Vibrational levels v = 0 to 7 of ²³Na¹⁶O⁻

The ³Π state of ²³Na¹⁶O⁻, not rotating and with electron spin ignored, is modelled in cm⁻¹ on the whole line by

H = −3.503 d²/dx² + V, V = 10780y² − 1200y³ + 1200y⁴ − 200y⁵, y = 1 − e⁻ˣ < 1.

Here x = 1.4(r − 2.149) for a bond length r in Å, and the reduced mass 9.4324 u gives the kinetic coefficient K = 3.503. V was fitted to CCSD(T)/def2-TZVPPD energies from 1.86 to 2.77 Å (rms error 4 cm⁻¹ about its unrounded minimum) and made to keep a single well outside that range; the rounded numbers define H.

Enclose the eigenvalues E₀ < … < E₇. Could a single Morse curve have these 8 levels? All claims are about this model, not about experiment.

Bounds, including derived ones and any figure marked "at least", are rounded outwards (lower ones down, upper ones up). Unless stated otherwise, widths and differences come from the printed numbers.

A lower bound on E₇ from a trial function needs one on E₈ first. The Morse curve M = 10560(y − 0.003)² − 6 lies under V, since V − M ≈ 5.905 + 63.36y + 220y² − 1200y³ + 1200y⁴ − 200y⁵ is never negative for y ≤ 1 (Sturm's theorem). Its levels, 383.5104(v + ½) − 3.503(v + ½)² − 6, are lower bounds by the min–max principle: E₀ ≥ 184.8, E₁ ≥ 561.3, E₂ ≥ 930.8, E₃ ≥ 1293.3, E₄ ≥ 1648.8, E₅ ≥ 1997.3, E₆ ≥ 2338.8, E₇ ≥ 2673.2 and E₈ ≥ 3000.7.

As trial functions take φ_v = exp(−(55 − v)x − 56e⁻ˣ) L_v^(110 − 2v)(112e⁻ˣ), with L a Laguerre polynomial. They are the eigenfunctions of a Morse curve close to 10985(y − 0.00893)², and their mean energies ε and variances σ² are rational. Kato's inequalities, ε − σ²/(β − ε) ≤ E_v ≤ ε + σ²/(ε − α) for E_(v−1) ≤ α < ε < β ≤ E_(v+1), pass each level's best bound so far to its neighbour. Going down, the first step is 2714.050 − 958.40/(3000.7 − 2714.050) for E₇. Going up from E₀ ≤ 194.21, the first step is 575.283 + 528.82/381.073 for E₁.

v | ε | σ² | lower | upper
0 | 194.206 | 235.8 | 193.58 | 194.21
1 | 575.283 | 528.82 | 573.86 | 576.68
2 | 949.351 | 585.73 | 947.74 | 950.93
3 | 1316.395 | 524.94 | 1314.93 | 1317.84
4 | 1676.400 | 449.80 | 1675.12 | 1677.66
5 | 2029.352 | 449.20 | 2028.04 | 2030.63
6 | 2375.240 | 598.15 | 2373.45 | 2376.98
7 | 2714.050 | 958.40 | 2710.70 | 2716.90

Lehmann's method uses all functions at once: if (H − λ)(H − 3000.7) is negative on a j-dimensional space, at least j levels lie between λ and 3000.7, and as at most 8 lie below that, E_(8−j) > λ. Take exp(−(48 + k)x − 56e⁻ˣ) for k = 0, …, N − 1, which span φ₀ to φ₇ at N = 8. With Ritz values from above, the widths for some of the levels, in parts per million of the fundamental (381.5 cm⁻¹), are as follows. The first row is the table above, and the others are taken before rounding. Only the first row's time includes optimizing the exponents.

functions | E₀ | E₁ | E₃ | E₅ | E₆ | E₇ | time
one each | 1700 | 7400 | 7600 | 6800 | 9300 | 16000 | 700 ms
N = 8 | 0.0085 | 0.38 | 56 | 730 | 1900 | 7400 | 8 ms
N = 12 | <0.001 | <0.001 | 0.0021 | 0.31 | 2.3 | 9.3 | 10 ms
N = 16 | <0.001 | <0.001 | <0.001 | <0.001 | <0.001 | 0.018 | 20 ms

Combining the same 8 functions divides the width by 200000 for E₀, and by 2.2 for E₇. For v = 2, 3 and 4, ε is provably below E_v (by up to 0.14), so the mean alone would have been a false upper bound. The best of these enclosures for ²³Na¹⁶O⁻, rounded outwards, are:

v | E_v | E_v − 2E_(v−1) + E_(v−2)
0 | [193.61175, 193.61176] | –
1 | [575.08784, 575.08785] | –
2 | [949.39512, 949.39513] | [−7.16883, −7.16879]
3 | [1316.53362, 1316.53363] | [−7.16880, −7.16876]
4 | [1676.50350, 1676.50351] | [−7.16864, −7.16860]
5 | [2029.30510, 2029.30511] | [−7.16830, −7.16826]
6 | [2374.93892, 2374.93893] | [−7.16780, −7.16776]
7 | [2713.40562, 2713.40564] | [−7.16714, −7.16709]

A Morse spectrum has equal second differences, so these levels are not one. Extrapolating it from the lowest three gives 21E₂ − 35E₁ + 15E₀ for v = 7. That lies in [2713.39902, 2713.39973], and is too low by at least 0.0058 cm⁻¹.

Gaps and ratios use the printed bounds unless stated. Intermediate decimals and uncertified values are each rounded from full precision.